Raising a lower bound one operator at a time: 4 electrons in 4 orbitals of the singlet [N]C#N

The singlet CN₂ (SMILES [N]C#N, with its heavy atoms numbered from the left). It lies along z. Bond lengths in Å: N1–C, C–N3 1.21. We keep 4 electrons in 4 localized RHF/def2-SVP orbitals, and freeze the other 16. Filled in the mean field: 1 = πy(N1–C–N3), 2 = πx(N1–C). Empty: 3 = πy*(N1–C), 4 = πy*(C–N3).

Let a_p and b_p remove an up and a down electron from orbital p, and E_pq = a_p†a_q + b_p†b_q. Then H = Σ h_pq E_pq + ½ Σ (pq|rs) (E_pq E_rs − δ_qr E_ps) is defined by these rounded integrals, with h_pq = h_qp and (pq|rs) = (qp|rs) = (rs|pq). Any others are set to zero. That can drop small repulsion integrals, apart from their mean field, which we add to h. With that and the rounding, this H is only a model of the active space. Energies are in millihartree.
h11 = −1808, h22 = −1930, h33 = −1681, h44 = −1152, h13 = −123, h14 = −193, h34 = −110
(11|11) = 465, (11|22) = 400, (11|33) = 433, (11|44) = 433, (22|22) = 601, (22|33) = 556, (22|44) = 281, (33|33) = 635, (33|44) = 300, (44|44) = 635
(12|12) = 12, (13|13) = 106, (14|14) = 106, (23|23) = 23, (24|24) = 3, (34|34) = 17
(11|13) = −41, (11|14) = 41, (11|34) = −29, (22|13) = 87, (22|14) = 79, (22|34) = −4, (33|13) = 105, (33|14) = 83, (33|34) = −4, (44|13) = −83, (44|14) = −105, (44|34) = −4
(12|23) = 10, (12|24) = 5, (13|14) = 9, (13|34) = 27, (14|34) = −27, (23|24) = 2

E₀ is the lowest energy of this finite-basis H for N↑ = 2 up and N↓ = 2 down electrons. Write u_p = a_p†a_p and d_p = b_p†b_p for the occupations. ⟨H⟩ is linear in the moments, the expectation values of normal-ordered products, which make up the reduced density matrices (RDMs). As H is real, we can take the state to be real, so that a product and its adjoint have the same moment. We also average every state over exchanging up and down, so that ⟨d1⟩ = ⟨u1⟩ and so on. Minimizing ⟨H⟩ over all values of the moments that meet a chosen set of necessary conditions is a semidefinite program, and gives a lower bound (the variational 2-RDM method, or bootstrap).

The N-representability conditions that we impose are:
- Sum rules: ⟨(N↑ − 2)X⟩ = ⟨(N↓ − 2)X⟩ = 0, where X is 1, a_p†a_q or b_p†b_q.
- Box bounds: a product of occupations has a moment between 0 and 1, and any other moment is within ±0.5.
- ⟨A†A⟩ ≥ 0 for each single operator A that is a product of one or two creators or annihilators.
- The square O†O has ⟨O†O⟩ ≥ 0 for every real combination O of the operators in a chosen basis, so that their moment matrix ⟨A†B⟩ is positive semidefinite. It has a block for each way of changing N↑ and N↓, up to exchanging them: a†a (with b†b and 1), a†b, aa, ba, a†a†, a†b†, a and a†. Complete blocks give the P (pair), Q (hole pair) and G (particle–hole) conditions.

This H is small enough to diagonalize, so we do that first. To make a trial state, we take the main kets of the exact lowest state, and optimize and round their amplitudes. This trial state, which we don't normalize, gives an upper bound. In its kets, pq creates the singlet pair a_p†b_q† + a_q†b_p†, and pp creates a_p†b_p†.
ψ = 200|11 22⟩ − 24|22 44⟩ − 23|22 33⟩ − 11|11 33⟩ − 11|22 34⟩ − 6|14 22⟩ + 5|13 22⟩ − 3|11 34⟩
Its energy is U ≈ −4861.392, and its correlation energy, counted from its first ket, is 27. The orbitals hold 1.93, 1.99, 0.04 and 0.04 electrons. By the gap we mean U minus the lower bound, and by a gain or loss a rise or fall of the lower bound. We also solve with complete blocks beforehand, and use that bound and E₀ to judge our progress and decide when to stop.

We start from an empty basis, and add 31 operators by a quick search that, after each solve, takes the candidate with the highest estimated gain per operator. That gives this basis:
Block a†a: u1, a1†a3, a1†a4, u2, a3†a1, u3, a3†a4, d1, b1†b3, b1†b4, b3†b4, b4†b1, b4†b3, d4
Block a†b: a1†b1, a1†b3, a1†b4, a2†b2, a3†b3, a4†b3, a4†b4
Block ba: b1a1, b3a1, b4a4
Block a†b†: a1†b1†, a1†b3†, a1†b4†, a2†b2†, a3†b3†, a3†b4†, a4†b4†
The bound is then −4883.42.

At each step we look for single operators or small groups that would rule out the current minimizer, and shortlist them, mainly by cheap estimates that use ψ. We try each candidate by solving again, and keep the one that raises the bound most per operator. Those that we show or work through are picked afterwards: the winner, and a sample that favours large gains and violations. Choices are made before rounding, and ties or very near ties are broken arbitrarily. Gains, losses and computed bounds follow from the rounded gaps, so a very small gain or loss shows as zero. Moments, matrix entries, weights and other diagnostics are each rounded from unrounded values, so they can disagree in the last digits, or show as zero when small. Numbers are computed in floating point unless they are called proved. Proved bounds are rounded outwards, and the windows between them come from the printed numbers, as do percentages. By the minimizer we mean the optimal moments, taken near their analytic centre if they aren't unique.

The dual solution is a certificate: it writes ⟨H⟩ as the bound plus nonnegative terms, such as weighted squares. A term's slack is its value in ψ, so the slacks add up to the gap and show where the bound, or ψ, falls short. In a tight certificate, an operator's square can therefore have a large weight only if the operator nearly annihilates ψ. A certificate's split into squares isn't unique, so squares that we quote in different places can come from different splits. If a square averages to −v at the minimizer, forcing it up to zero should raise the bound by about kv²/2, where k is its stiffness. A new operator often gains more than that, since it allows other squares too. One extra solve gives the stiffness of every square: 1/k = gᵀ(∇²Φ)⁻¹g, where g is the gradient of that average with respect to the independent moments, and Φ = −μ Σ log det is the interior-point solver's barrier, summed over the blocks and scalar inequalities, at the central path's point with μ = gap/200.

Step 1. The gap is 22.03. We try 26 candidates, and show 6.
Terms with most slack, taking at most one from each block: the square of d4 − 0.65 b1†b3 − 0.48 u3 − 0.43 b4†b3 + … with weight 530 has 14; the square of a1†b1† + 0.5 a2†b2† + 0.28 a3†b3† + 0.16 a4†b4† + … with weight 125 has 3.7.
The off-diagonal moments that lower the minimizer's energy most, relative to ψ, are ⟨a1†b1†b3a3⟩ = −0.19 (−0.11 in ψ; coefficient 212 in ⟨H⟩, counting every term with this moment), ⟨a3†a4⟩ = 0.05 (0.01 in ψ; coefficient −440 in ⟨H⟩) and ⟨d4a1†a4⟩ = 0.035 (0.003 in ψ; coefficient −420 in ⟨H⟩).
add | lowest eigenvector of the enlarged matrix | eigenvalue −v | eigenvector's square in ψ | k | kv²/2 | gain
b3†b1 | 0.7 a1†a3 + 0.5 a1†a4 − 0.4 d4 + 0.2 b3†b1 + … | −0.020 | 0.015 | 6600 | 1.3 | 4.80
d3 | 0.5 u3 − 0.5 d3 + 0.3 b3†b4 − 0.3 a3†a4 + … | −0.017 | 0.0018 | 3100 | 0.45 | 0.72
a3†b4 | 0.6 a3†b4 − 0.6 a3†b3 + 0.5 a4†b4 + 0.3 a1†b4 + … | −0.041 | 0.0010 | 2600 | 2.2 | 3.05
a3a1, a4a1, a4a3 | 0.7 a3a1 − 0.5 a4a3 − 0.5 a4a1 | −0.013 | 0.0010 | 14000 | 1.2 | 1.85
b1a4 | 0.7 b4a4 − 0.6 b1a4 − 0.2 b3a1 + 0.1 b1a1 | −0.017 | 0.0007 | 22000 | 3.2 | 5.86
a4†b3† | 0.9 a1†b1† + 0.2 a3†b3† + 0.2 a4†b4† + 0.1 a4†b3† + … | −0.012 | 0.023 | 19000 | 1.4 | 1.28
We keep b1a4, which takes a pair from πy(N1–C–N3) and πy*(C–N3). Since b1a4 takes an electron from the nearly empty πy*(C–N3), it nearly annihilates ψ, and its square averages to only 0.0011 there. The new certificate has b1a4 in the square of b4a4 − 0.67 b1a4 − 0.22 b3a1 + 0.13 b1a1, with weight 392.

Step 2. The gap is 16.17. We try 25 candidates, and show 11.
Terms with most slack: the square of d4 − 0.93 b1†b3 − 0.48 u3 − 0.47 b4†b3 + … with weight 348 has 10.0; the square of a1†b1† + 0.52 a2†b2† + 0.25 a3†b3† + 0.16 a4†b4† + … with weight 145 has 2.9.
Off the diagonal, the energy is lowered most by ⟨a1†b1†b3a3⟩ = −0.17 (−0.11 in ψ; coefficient 212 in ⟨H⟩), ⟨a3†a4⟩ = 0.037 (0.012 in ψ; coefficient −440 in ⟨H⟩) and ⟨d4a1†a3⟩ = 0.033 (0.002 in ψ; coefficient −332 in ⟨H⟩).
The minimizer has ⟨u1a3†a4⟩ = 0.015 (0.001 in ψ; coefficient −152 in ⟨H⟩), ⟨u1u3⟩ = 0.005, ⟨u1u4⟩ = 0.016, ⟨u3u4⟩ = 0.004, ⟨u3a1†a4⟩ = −0.005 and ⟨u4a1†a3⟩ = −0.005. For O = a3a1 − 0.7 a4a1 − 0.6 a4a3,
⟨O†O⟩ = ⟨u1u3⟩ + 0.49⟨u1u4⟩ + 0.36⟨u3u4⟩ − 1.4⟨u1a3†a4⟩ + 1.2⟨u3a1†a4⟩ + 0.84⟨u4a1†a3⟩ = 0.0050 + 0.0078 + 0.0014 − 0.0210 − 0.0060 − 0.0042 = −0.0170, against 0.0021 in ψ.
Adding a3a1, a4a1 and a4a3 would give the enlarged matrix the lowest eigenvalue −0.0089, whose eigenvector's square has stiffness 25000, which suggests a gain of 1.0. They gain 1.52.
Other candidates:
add | eigenvector | −v | in ψ | k | kv²/2 | gain
d2 | 0.5 b1†b3 − 0.5 d2 + 0.5 u2 − 0.3 a1†a3 + … | −0.017 | 0.0050 | 3100 | 0.45 | 1.57
b3†b1 | 0.7 a1†a3 − 0.4 d4 + 0.4 a1†a4 + 0.2 b3†b1 + … | −0.019 | 0.0085 | 9500 | 1.7 | 4.31
a3†b1 | 0.9 a1†b3 − 0.4 a2†b2 + 0.2 a1†b4 − 0.2 a3†b1 + … | −0.017 | 0.0078 | 12000 | 1.7 | 1.33
a3†b4 | 0.6 a3†b4 − 0.6 a3†b3 + 0.4 a4†b4 + 0.3 a1†b4 + … | −0.021 | 0.0014 | 3800 | 0.84 | 1.69
b1a3 | 0.8 b1a4 − 0.6 b1a3 − 0.2 b4a4 + 0.1 b3a1 + … | −0.012 | 0.0006 | 19000 | 1.4 | 1.80
b3a3 | 0.9 b3a3 + 0.4 b4a4 + 0.2 b1a1 + 0.2 b3a1 + … | −0.027 | 0.0069 | 2500 | 0.91 | 1.28
b3a3, b4a3, b3a4 | 0.7 b3a3 + 0.5 b3a4 + 0.4 b4a3 + 0.3 b4a4 + … | −0.043 | 0.0084 | 900 | 0.83 | 2.52
b3a4 | 0.7 b3a4 − 0.7 b1a4 + 0.2 b4a4 − 0.1 b3a1 + … | −0.021 | 0.0009 | 5800 | 1.3 | 1.34
a1†b2†, a2†b3†, a3†b2† | 0.7 a1†b2† + 0.5 a3†b2† + 0.5 a2†b3† | −0.025 | 0.0001 | 4800 | 1.5 | 1.39
a4†b3† | 0.9 a1†b1† + 0.2 a3†b3† + 0.2 a4†b4† + 0.1 a4†b3† + … | −0.010 | 0.013 | 29000 | 1.5 | 1.27
We keep b3†b1, which moves an electron from πy(N1–C–N3) to πy*(N1–C). To see why a1†a3 and b3†b1 go together, note that a1†a3|22 33⟩ = b3†b1|11 22⟩. These kets have amplitudes −23 and 200 in ψ, so they cancel in a1†a3 + 0.12 b3†b1. Its square averages to 0.0036 in ψ, against 0.016 for a1†a3 alone. The new certificate has b3†b1 in the square of a1†a3 − 0.89 d4 − 0.51 d1 + 0.18 b3†b1 + …, with weight 248, and its cross terms with b3†b1 supply 87 of the coefficient 212 of ⟨a1†b1†b3a3⟩ in ⟨H⟩.

Step 3. The gap is 11.86. We try 24 candidates, and show 8.
Terms with most slack: the square of d4 − 0.71 b1†b3 − 0.63 a1†a3 − 0.51 b4†b3 + … with weight 335 has 6.8; the square of a1†b1† + 0.66 a2†b2† + 0.24 a3†b3† − 0.17 a1†b4† + … with weight 127 has 2.0.
Off the diagonal, the energy is lowered most by ⟨a1†b1†b3a3⟩ = −0.16 (−0.11 in ψ; coefficient 212 in ⟨H⟩), ⟨d2a1†a4⟩ = −0.055 (−0.027 in ψ; coefficient 316 in ⟨H⟩) and ⟨a3†a4⟩ = 0.032 (0.012 in ψ; coefficient −440 in ⟨H⟩).
The minimizer has ⟨a3†a4⟩ = 0.032 (0.012 in ψ; coefficient −440 in ⟨H⟩) and ⟨d3a3†a4⟩ = −0.003 (0.007 in ψ; coefficient −16 in ⟨H⟩). For A = a3†b3, B = a3†b4 and C = a4†b4,
⟨A†A⟩ = ⟨u3⟩ − ⟨u3d3⟩ = 0.029
⟨A†B⟩ = ⟨a3†a4⟩ − ⟨d3a3†a4⟩ = 0.035, ⟨B†B⟩ = ⟨u4⟩ − ⟨u3d4⟩ = 0.032
⟨A†C⟩ = −⟨a3†b4†b3a4⟩ = 0.004, ⟨B†C⟩ = −⟨d4a3†a4⟩ = −0.012, ⟨C†C⟩ = ⟨u4⟩ − ⟨u4d4⟩ = 0.019
So O = A − B − 0.6C has ⟨O†O⟩ = −0.021, against 0.0048 in ψ.
Adding a3†b4 would give eigenvalue −0.015 and stiffness 3800, so we expect 0.43. It gains 0.83.
Other candidates:
add | eigenvector | −v | in ψ | k | kv²/2 | gain
1 | 0.4 d4 + 0.4 u3 + 0.4 b1†b3 − 0.4 + … | −0.0012 | 0.0013 | 60000 | 0.04 | 0.08
u4, d2, d3 | 0.4 d2 + 0.4 u3 − 0.4 d3 − 0.4 u2 + … | −0.015 | 0.0008 | 1400 | 0.16 | 0.45
a3†b1 | 0.9 a1†b3 − 0.3 a2†b2 + 0.2 a4†b4 − 0.2 a3†b1 + … | −0.014 | 0.0054 | 14000 | 1.4 | 0.75
a3a1, a4a1 | 0.7 a4a1 − 0.7 a3a1 | −0.0085 | 0.00085 | 27000 | 1.0 | 1.34
b4a1 | 0.8 b4a1 − 0.5 b3a1 + 0.4 b1a4 − 0.2 b4a4 + … | −0.014 | 0.0005 | 21000 | 2.1 | 2.68
b3a3 | 0.8 b3a3 + 0.5 b4a4 + 0.2 b1a1 + 0.1 b1a4 + … | −0.024 | 0.0057 | 3000 | 0.86 | 1.07
b3a4 | 0.7 b1a4 − 0.6 b3a4 + 0.2 b3a1 − 0.2 b4a4 + … | −0.0019 | 0.00038 | 14000 | 0.03 | 0.04
We keep b4a1, which takes a pair from πy(N1–C–N3) and πy*(C–N3). Since b4a1 takes an electron from the nearly empty πy*(C–N3), it nearly annihilates ψ, and its square averages to only 0.0011 there. The new certificate has b4a1 in the square of b4a1 − 0.54 b3a1 − 0.49 b4a4 + 0.48 b1a4 + …, with weight 249, and its cross terms with b4a1 supply −246 of the coefficient −420 of ⟨d4a1†a4⟩ in ⟨H⟩.

Step 4. The gap is 9.18. We try 22 candidates.
Slack in each block or other part of the certificate, leaving out any that rounds to zero: a†a 5.9, a†b 0.5, ba 0.6, a†b† 2.2.
As a check, we then solve for each operator not yet in block a†a, with these gains: the constant → 0.17; a1†a2 → 0.00; a2†a1 → 0.00; a2†a3 → 0.00; a2†a4 → 0.00; a3†a2 → 0.00; a4†a1 → 0.21; a4†a2 → 0.00; a4†a3 → 0.22; u4 → 0.17; b1†b2 → 0.00; b2†b1 → 0.00; d2 → 0.24; b2†b3 → 0.00; b2†b4 → 0.00; b3†b2 → 0.00; d3 → 0.26; b4†b2 → 0.00.
And for each not yet in block a†b: a1†b2 → 0.00; a2†b1 → 0.00; a2†b3 → 0.00; a2†b4 → 0.00; a3†b1 → 0.65; a3†b2 → 0.00; a3†b4 → 0.76; a4†b1 → 0.51; a4†b2 → 0.00.
And for each not yet in block ba: b2a1 → 0.00; b1a2 → 0.00; b2a2 → 0.01; b3a2 → 0.00; b4a2 → 0.00; b1a3 → 0.00; b2a3 → 0.00; b3a3 → 1.51; b4a3 → 0.81; b2a4 → 0.00; b3a4 → 0.38.
The best of these is also the best of our candidates. We keep b3a3, which takes a pair from πy*(N1–C).

Step 5. The gap is 7.67. We try 22 candidates, and show 8.
Terms with most slack: the square of a1†a3 − 0.92 d4 − 0.61 d1 + 0.46 u3 + … with weight 297 has 3.0; the square of a1†b1† + 0.74 a2†b2† − 0.25 a1†b4† + 0.24 a3†b3† + … with weight 126 has 1.8.
Off the diagonal, the energy is lowered most by ⟨a3†a4⟩ = 0.026 (0.012 in ψ; coefficient −440 in ⟨H⟩), ⟨d2a1†a4⟩ = −0.044 (−0.027 in ψ; coefficient 316 in ⟨H⟩), ⟨a1†b1†b3a3⟩ = −0.134 (−0.111 in ψ; coefficient 212 in ⟨H⟩) and ⟨a1†b1†b4a4⟩ = −0.136 (−0.115 in ψ; coefficient 212 in ⟨H⟩).
The minimizer has ⟨d4a3†a4⟩ = 0.0173 (0.006 in ψ; coefficient −16 in ⟨H⟩), ⟨u1d1⟩ = 0.95, ⟨u3d4⟩ = 0.014, ⟨u4d4⟩ = 0.024, ⟨a1†b1†b4a3⟩ = −0.043, ⟨a1†b1†b4a4⟩ = −0.136 and ⟨a3†b4†b3a4⟩ = 0.002. For O = b4a4 − 0.6 b4a3 − 0.6 b3a4 + 0.1 b1a1,
⟨O†O⟩ = ⟨u4d4⟩ + 0.72⟨u3d4⟩ + 0.01⟨u1d1⟩ − 2.4⟨d4a3†a4⟩ + 0.2⟨a1†b1†b4a4⟩ + 0.72⟨a3†b4†b3a4⟩ − 0.24⟨a1†b1†b4a3⟩ = 0.0436 (diagonal) − 0.0570 (cross terms) = −0.0134, against 0.0024 in ψ.
Adding b4a3 and b3a4 would give eigenvalue −0.015 and stiffness 9100, so we expect 1.0. They gain 1.89, and separately they gain 1.53 and 1.08.
Other candidates:
add | eigenvector | −v | in ψ | k | kv²/2 | gain
1 | 0.4 a1†a4 − 0.3 u3 + 0.3 a3†a4 + 0.5 + … | −0.0038 | 0.00063 | 37000 | 0.27 | 0.70
a4†a3 | 0.6 d4 − 0.5 a4†a3 + 0.3 b3†b4 − 0.3 a1†a3 + … | −0.0051 | 0.0028 | 21000 | 0.27 | 1.05
u4 | 0.5 u4 + 0.4 a3†a4 − 0.3 b1†b3 − 0.3 d4 + … | −0.0078 | 0.0013 | 9100 | 0.28 | 0.70
a3†b4 | 0.6 a3†b4 + 0.5 a4†b4 + 0.4 a2†b2 − 0.3 a3†b3 + … | −0.011 | 0.0009 | 1900 | 0.11 | 0.54
b2a2 | b3a3 + 0.2 b1a1 + 0.1 b4a4 + 0.1 b2a2 + … | −0.015 | 0.0064 | 8800 | 1.0 | 1.32
b4a3 | 0.6 b4a3 − 0.5 b3a3 − 0.4 b4a4 − 0.4 b4a1 + … | −0.0088 | 0.0014 | 14000 | 0.54 | 1.53
a4†b3† | 0.8 a1†b1† + 0.3 a2†b2† − 0.3 a1†b4† + 0.06 a4†b3† + … | −0.0033 | 0.0041 | 100000 | 0.54 | 0.70
We keep b4a3, which takes a pair from πy*(N1–C) and πy*(C–N3). The new certificate has b4a3 in the square of b4a1 − 0.68 b3a1 + 0.66 b4a4 − 0.51 b4a3 + …, with weight 200, and its cross terms with b4a3 supply −203 of the coefficient −332 of ⟨d4a1†a3⟩ in ⟨H⟩.

Step 6. The gap is 6.14. We try 22 candidates, and show 8.
The minimizer has ⟨u3⟩ = 0.039 (0.019 in ψ) and ⟨a3†a4⟩ = 0.027 (0.012 in ψ; coefficient −440 in ⟨H⟩). For A = a2†a3† and B = a2†a4†,
⟨A†A⟩ = 1 − ⟨u2⟩ − ⟨u3⟩ + ⟨u2u3⟩ = 0.0071
⟨A†B⟩ = −⟨a3†a4⟩ + ⟨u2a3†a4⟩ = −0.0117, ⟨B†B⟩ = 1 − ⟨u2⟩ − ⟨u4⟩ + ⟨u2u4⟩ = 0.0140
So O = A + 0.7B has ⟨O†O⟩ = −0.0024, against 0.00064 in ψ.
Adding a2†a3† and a2†a4† would give eigenvalue −0.0016 and stiffness 21000, so we expect 0.03. They gain 0.04.
Other candidates:
add | eigenvector | −v | in ψ | k | kv²/2 | gain
d2 | 0.5 a1†a4 + 0.4 d2 − 0.3 u2 + 0.3 b4†b3 + … | −0.0030 | 0.0011 | 5700 | 0.03 | 0.10
d3 | 0.5 d3 − 0.5 u3 + 0.4 a3†a4 − 0.4 b3†b4 + … | −0.0056 | 0.0011 | 20000 | 0.31 | 0.59
a3†b4 | 0.6 a3†b3 − 0.6 a3†b4 − 0.5 a4†b4 − 0.2 a2†b2 + … | −0.013 | 0.0006 | 6100 | 0.52 | 1.05
b2a2 | 0.9 b3a3 + 0.2 b4a3 + 0.2 b4a4 + 0.1 b2a2 + … | −0.013 | 0.0047 | 10000 | 0.85 | 0.88
b1a3 | 0.5 b4a1 − 0.4 b4a3 − 0.4 b1a3 + 0.4 b1a4 + … | −0.00067 | 0.00069 | 53000 | 0.01 | 0.05
b3a4 | 0.6 b3a4 + 0.6 b4a3 + 0.3 b3a3 − 0.3 b4a4 + … | −0.0065 | 0.0012 | 8900 | 0.19 | 0.36
a4†b3† | 0.9 a1†b1† + 0.3 a2†b2† − 0.2 a1†b4† + 0.07 a4†b3† + … | −0.0039 | 0.0029 | 110000 | 0.84 | 0.79
We keep a3†b4, which moves an electron from πy*(C–N3) to πy*(N1–C) and flips its spin.

Step 7. The gap is 5.09. We try 22 candidates, and show 10.
Terms with most slack: the square of a1†a3 − 0.77 d4 − 0.69 d1 + 0.58 u3 + … with weight 257 has 1.8; the square of a2†b2† + 0.98 a1†b1† + 0.25 a3†b3† + 0.14 a4†b4† + … with weight 94 has 1.3.
(a) The minimizer has ⟨a1†b2†b3a2⟩ = −0.013 (0.000 in ψ; coefficient 40 in ⟨H⟩) and ⟨u2⟩ = 0.975 (0.997 in ψ). For A = a1†b3, B = a2†b2 and C = a3†b1,
⟨A†A⟩ = ⟨u3⟩ − ⟨u1d3⟩ = 0.020
⟨A†B⟩ = −⟨a1†b2†b3a2⟩ = 0.0131, ⟨B†B⟩ = ⟨u2⟩ − ⟨u2d2⟩ = 0.010
⟨A†C⟩ = −⟨a1†b1†b3a3⟩ = 0.125, ⟨B†C⟩ = −⟨a1†b2†b3a2⟩ = 0.013, ⟨C†C⟩ = ⟨u1⟩ − ⟨u1d3⟩ = 0.94
So O = A − 0.8B − 0.1C has ⟨O†O⟩ = −0.0081, against 0.0031 in ψ.
Adding a3†b1 would give eigenvalue −0.0058 and stiffness 25000, so we expect 0.42. It gains 0.43.
(b) The minimizer has ⟨a2†b2†b3a3⟩ = −0.119 (−0.05 in ψ; coefficient 46 in ⟨H⟩), ⟨u1d1⟩ = 0.95, ⟨u2d2⟩ = 0.96, ⟨u3d3⟩ = 0.021, ⟨a1†b1†b2a2⟩ = 0.02 and ⟨a1†b1†b3a3⟩ = −0.125. For O = b3a3 + 0.1 b1a1 + 0.1 b2a2,
⟨O†O⟩ = ⟨u3d3⟩ + 0.01⟨u1d1⟩ + 0.01⟨u2d2⟩ + 0.2⟨a1†b1†b3a3⟩ + 0.2⟨a2†b2†b3a3⟩ + 0.02⟨a1†b1†b2a2⟩ = 0.0210 + 0.0095 + 0.0096 − 0.0250 − 0.0238 + 0.0004 = −0.0083, against 0.0027 in ψ.
Adding b2a2 would give eigenvalue −0.011 and stiffness 11000, so we expect 0.67. It gains 0.98.
Gains from other candidates: the constant → 0.14; a4†a3 → 0.15; d2 and d3 → 0.16; b1a3 → 0.03; b3a4 → 0.15; a2†b1†, a3†b2† and a4†b2† → 0.17; a4†b1† → 0.05; a4†b3† → 0.57.
We keep b2a2, which takes a pair from πx(N1–C).

Step 8. The gap is 4.11. We try 22 candidates, and show 8.
Slack by part: a†a 1.69, a†b 0.67, ba 0.43, a†b† 1.32.
(a) The minimizer has ⟨a1†b2†b3a2⟩ = −0.021 (0.000 in ψ; coefficient 40 in ⟨H⟩) and ⟨u2⟩ = 0.969 (0.997 in ψ). For A = a1†b3, B = a2†b2 and C = a3†b1,
⟨A†A⟩ = ⟨u3⟩ − ⟨u1d3⟩ = 0.022
⟨A†B⟩ = −⟨a1†b2†b3a2⟩ = 0.0209, ⟨B†B⟩ = ⟨u2⟩ − ⟨u2d2⟩ = 0.021
⟨A†C⟩ = −⟨a1†b1†b3a3⟩ = 0.125, ⟨B†C⟩ = −⟨a1†b2†b3a2⟩ = 0.021, ⟨C†C⟩ = ⟨u1⟩ − ⟨u1d3⟩ = 0.94
So O = A − 0.7B − 0.1C has ⟨O†O⟩ = −0.010, against 0.0031 in ψ.
Adding a3†b1 would give eigenvalue −0.0071 and stiffness 21000, so we expect 0.53. It gains 0.38.
(b) The minimizer has ⟨u2d2⟩ = 0.95 (1.00 in ψ). For A = a2†b2†, B = a3†b3†, C = a3†b4† and D = a4†b3†,
⟨A†A⟩ = 1 − 2⟨u2⟩ + ⟨u2d2⟩ = 0.0104
⟨A†B⟩ = ⟨a2†b2†b3a3⟩ = −0.081, ⟨B†B⟩ = 1 − 2⟨u3⟩ + ⟨u3d3⟩ = 0.95
⟨A†C⟩ = ⟨a2†b2†b4a3⟩ = −0.053, ⟨B†C⟩ = −⟨a3†a4⟩ + ⟨d3a3†a4⟩ = −0.01, ⟨C†C⟩ = 1 − ⟨u3⟩ − ⟨u4⟩ + ⟨u3d4⟩ = 0.94
⟨A†D⟩ = ⟨a2†b2†b4a3⟩ = −0.053, ⟨B†D⟩ = −⟨a3†a4⟩ + ⟨d3a3†a4⟩ = −0.01, ⟨C†D⟩ = ⟨a3†b4†b3a4⟩ = 0.00, ⟨D†D⟩ = 1 − ⟨u3⟩ − ⟨u4⟩ + ⟨u3d4⟩ = 0.94
So O = A + 0.1B + 0.06C + 0.06D has ⟨O†O⟩ = −0.0025, against 0.0059 in ψ.
Adding a4†b3† would give eigenvalue −0.0059 and stiffness 34000, so we expect 0.59. It gains 0.96.
Gains from other candidates: the constant → 0.15; d3 → 0.16; a4†b1 → 0.41; b3a4 → 0.09; a2†b1† and a3†b2† → 0.27; a2†b1†, a3†b2† and a4†b2† → 0.33.
We keep a4†b3†, which puts a pair into πy*(N1–C) and πy*(C–N3).

Step 9. The gap is 3.15. We try 22 candidates, and show 10.
Terms with most slack: the square of a1†a3 − 0.94 d1 − 0.84 d4 + 0.68 b1†b3 + … with weight 196 has 1.3; the square of a2†b2 − 0.88 a3†b3 − 0.42 a1†b3 − 0.37 a1†b4 + … with weight 35 has 0.5.
(a) The minimizer has ⟨a1†b2†b4a2⟩ = −0.009 (0.000 in ψ; coefficient 20 in ⟨H⟩) and ⟨u2⟩ = 0.973 (0.997 in ψ). For A = a1†b4, B = a2†b2, C = a3†b3 and D = a4†b1,
⟨A†A⟩ = ⟨u4⟩ − ⟨u1d4⟩ = 0.0205
⟨A†B⟩ = −⟨a1†b2†b4a2⟩ = 0.0092, ⟨B†B⟩ = ⟨u2⟩ − ⟨u2d2⟩ = 0.0175
⟨A†C⟩ = −⟨a1†b3†b4a3⟩ = −0.0045, ⟨B†C⟩ = −⟨a2†b3†b2a3⟩ = 0.0085, ⟨C†C⟩ = ⟨u3⟩ − ⟨u3d3⟩ = 0.014
⟨A†D⟩ = −⟨a1†b1†b4a4⟩ = 0.125, ⟨B†D⟩ = −⟨a1†b2†b4a2⟩ = 0.009, ⟨C†D⟩ = −⟨a1†b3†b4a3⟩ = −0.005, ⟨D†D⟩ = ⟨u1⟩ − ⟨u1d4⟩ = 0.95
So O = A − 0.6B + 0.5C − 0.1D has ⟨O†O⟩ = −0.0043, against 0.0055 in ψ.
Adding a4†b1 would give eigenvalue −0.0053 and stiffness 18000, so we expect 0.25. It gains 0.39.
(b) The minimizer has ⟨a1†b2†b3a2⟩ = −0.018 (0.000 in ψ; coefficient 40 in ⟨H⟩) and ⟨u1d3⟩ = 0.017 (0.004 in ψ). For A = a1†b3, B = a2†b2 and C = a3†b1,
⟨A†A⟩ = ⟨u3⟩ − ⟨u1d3⟩ = 0.020
⟨A†B⟩ = −⟨a1†b2†b3a2⟩ = 0.0176, ⟨B†B⟩ = ⟨u2⟩ − ⟨u2d2⟩ = 0.017
⟨A†C⟩ = −⟨a1†b1†b3a3⟩ = 0.120, ⟨B†C⟩ = −⟨a1†b2†b3a2⟩ = 0.018, ⟨C†C⟩ = ⟨u1⟩ − ⟨u1d3⟩ = 0.94
So O = A − 0.7B − 0.1C has ⟨O†O⟩ = −0.0084, against 0.0031 in ψ.
Adding a3†b1 would give eigenvalue −0.0063 and stiffness 24000, so we expect 0.48. It gains 0.34.
Gains from other candidates: the constant → 0.07; d2 → 0.02; a3a1 and a4a1 → 0.09; a3a1, a4a1 and a4a3 → 0.13; b3a4 → 0.07; a1†b2† and a2†b3† → 0.30; a2†b1† and a3†b2† → 0.30; a3†b1† → 0.02.
We keep a4†b1, which moves an electron from πy(N1–C–N3) to πy*(C–N3) and flips its spin. Note that a1†b4|22 44⟩ = −a4†b1|11 22⟩. These kets have amplitudes −24 and 200 in ψ, so they cancel in a1†b4 − 0.12 a4†b1. Its square averages to 0.0030 in ψ, against 0.017 for a1†b4 alone. The new certificate has a4†b1 in the square of a3†b3 + 0.6 a1†b4 − 0.38 a3†b4 − 0.07 a4†b1 + …, with weight 141, and its cross terms with a4†b1 supply 20 of the coefficient 108 of ⟨a1†b3†b4a3⟩ in ⟨H⟩.

Step 10. The gap is 2.756. We try 22 candidates.
As a check, we then solve for each operator not yet in block a†a, with these gains: the constant → 0.074; a1†a2 → 0.000; a2†a1 → 0.000; a2†a3 → 0.000; a2†a4 → 0.000; a3†a2 → 0.000; a4†a1 → 0.032; a4†a2 → 0.000; a4†a3 → 0.081; u4 → 0.074; b1†b2 → 0.000; b2†b1 → 0.000; d2 → 0.008; b2†b3 → 0.000; b2†b4 → 0.000; b3†b2 → 0.000; d3 → 0.062; b4†b2 → 0.000.
And for each not yet in block a†b: a1†b2 → 0.000; a2†b1 → 0.000; a2†b3 → 0.000; a2†b4 → 0.000; a3†b1 → 0.445; a3†b2 → 0.000; a4†b2 → 0.000.
And for each not yet in block ba: b2a1 → 0.000; b1a2 → 0.000; b3a2 → 0.000; b4a2 → 0.000; b1a3 → 0.010; b2a3 → 0.000; b2a4 → 0.000; b3a4 → 0.030.
And for each not yet in block a†b†: a1†b2† → 0.000; a2†b1† → 0.000; a2†b3† → 0.000; a2†b4† → 0.000; a3†b1† → 0.024; a3†b2† → 0.000; a4†b1† → 0.020; a4†b2† → 0.000.
The best of these is also the best of our candidates. We keep a3†b1, which moves an electron from πy(N1–C–N3) to πy*(N1–C) and flips its spin. Note that a1†b3|22 33⟩ = −a3†b1|11 22⟩. These kets have amplitudes −23 and 200 in ψ, so they cancel in a1†b3 − 0.12 a3†b1. Its square averages to 0.0029 in ψ, against 0.016 for a1†b3 alone. The new certificate has a3†b1 in the square of a1†b3 − 0.68 a2†b2 + 0.51 a3†b3 − 0.14 a3†b1 + …, with weight 42.

Step 11. The gap is 2.311. We try 18 candidates, and show 10.
Terms with most slack: the square of a1†a3 − 0.88 d1 − 0.85 d4 + 0.73 b1†b3 + … with weight 186 has 1.1; the square of a1†b1† − 0.26 a1†b4† − 0.26 a1†b3† + 0.13 a4†b4† + … with weight 221 has 0.31.
add | eigenvector | −v | in ψ | k | kv²/2 | gain
a4†a3 | 0.5 b1†b3 + 0.5 a1†a4 − 0.3 b3†b4 + 0.2 a4†a3 + … | −0.00048 | 0.0014 | 320000 | 0.037 | 0.073
u4 | 0.5 a3†a4 + 0.5 a1†a4 + 0.3 u4 − 0.3 d4 + … | −0.00088 | 0.00090 | 68000 | 0.026 | 0.058
d3 | 0.5 d3 + 0.4 a3†a4 − 0.4 b3†b4 − 0.4 u3 + … | −0.0010 | 0.0015 | 39000 | 0.020 | 0.027
a3a1, a4a1, a4a3 | 0.8 a4a1 − 0.5 a3a1 − 0.2 a4a3 | −0.0011 | 0.00027 | 47000 | 0.028 | 0.031
b1a3 | 0.6 b3a3 − 0.5 b4a1 + 0.4 b3a1 + 0.3 b1a3 + … | −0.00016 | 0.0012 | 130000 | 0.002 | 0.010
b1a3, b3a4 | 0.4 b4a4 + 0.4 b4a1 + 0.4 b1a4 − 0.3 b3a1 + … | −0.00046 | 0.00071 | 55000 | 0.006 | 0.031
b3a4 | 0.5 b4a1 + 0.5 b4a4 + 0.4 b3a3 − 0.2 b3a4 + … | −0.00023 | 0.00037 | 300000 | 0.008 | 0.031
a1†a2†, a2†a3†, a2†a4† | 0.8 a2†a3† + 0.5 a2†a4† − 0.2 a1†a2† | −0.0011 | 0.00027 | 47000 | 0.028 | 0.031
a2†a3†, a2†a4† | 0.8 a2†a3† + 0.6 a2†a4† | −0.00070 | 0.00042 | 52000 | 0.013 | 0.013
a3†b1† | 0.9 a2†b2† + 0.2 a1†b3† − 0.2 a1†b1† + 0.2 a3†b1† + … | −0.00044 | 0.0020 | 130000 | 0.013 | 0.026
We keep a4†a3, which moves an electron from πy*(N1–C) to πy*(C–N3).

With 11 operators added, the bound is −4863.630 and the gap is 2.238. We stop here, because little is left to gain in this way.

To judge what completing one block would gain, we can add up kv²/2 over the negative eigenvectors that it would have at the last minimizer:
block | lowest eigenvalue | Σ kv²/2 | gain
a†a | −0.0054 | 0.14 | 0.192
a†b | 0 | 0 | 0.000
aa | −0.0011 | 0.031 | 0.035
ba | −0.00044 | 0.010 | 0.023
a†a† | −0.0011 | 0.031 | 0.035
a†b† | −0.0039 | 0.26 | 0.202
Completing every block, which gives all of P, Q and G, would leave a gap of 1.817. Adding the T1 and T2 conditions as well, ⟨O†O + OO†⟩ ≥ 0 for every cubic O, would leave 0.137.

To see which of the first 10 choices still matter, we take each out of the final basis in turn:
operators | gain when added | loss if removed now
b1a4 | 5.86 | 1.94
b3†b1 | 4.31 | 1.06
b4a1 | 2.68 | 2.51
b3a3 | 1.51 | 2.96
b4a3 | 1.53 | 0.76
a3†b4 | 1.05 | 0.450
b2a2 | 0.98 | 1.11
a4†b3† | 0.96 | 0.671
a4†b1 | 0.39 | 0.548
a3†b1 | 0.445 | 0.437

The sum-of-squares certificate for the conditions that we chose, rounded to rational numbers and verified in exact arithmetic, proves E₀ ≥ −4863.630. These are some of its main squares:
weight | operator | slack
468 | b4a4 − 0.36 b1a4 − 0.34 b4a1 + 0.15 b3a3 + … | 0.08
389 | b4a1 − 0.54 b3a1 − 0.34 b4a3 + 0.31 b3a3 + … | 0.15
227 | a1†b1† − 0.25 a1†b4† − 0.22 a1†b3† + 0.13 a4†b4† + … | 0.30
174 | a1†a3 − 0.93 d1 − 0.92 d4 + 0.73 b1†b3 + … | 1.07
151 | b3a3 + 0.3 b1a4 + 0.25 b3a1 + 0.13 b1a1 + … | 0.18
55 | a1†a4 + 0.9 a3†a4 + 0.85 b1†b3 − 0.68 b4†b3 + … | 0.24
Note that a1†b1†|22 44⟩ = a4†b4†|11 22⟩. These kets have amplitudes −24 and 200 in ψ, so they cancel in a1†b1† + 0.12 a4†b4†. Its square averages to 0.019 in ψ, against 0.032 for a1†b1† alone.

With the trial state, we have proved −4863.630 ≤ E₀ ≤ −4861.392, a window of 2.238, or 8.3% of ψ's correlation energy. Our earlier diagonalization gave E₀ ≈ −4861.530, so the lower bound is off by 2.100 and the upper by 0.138.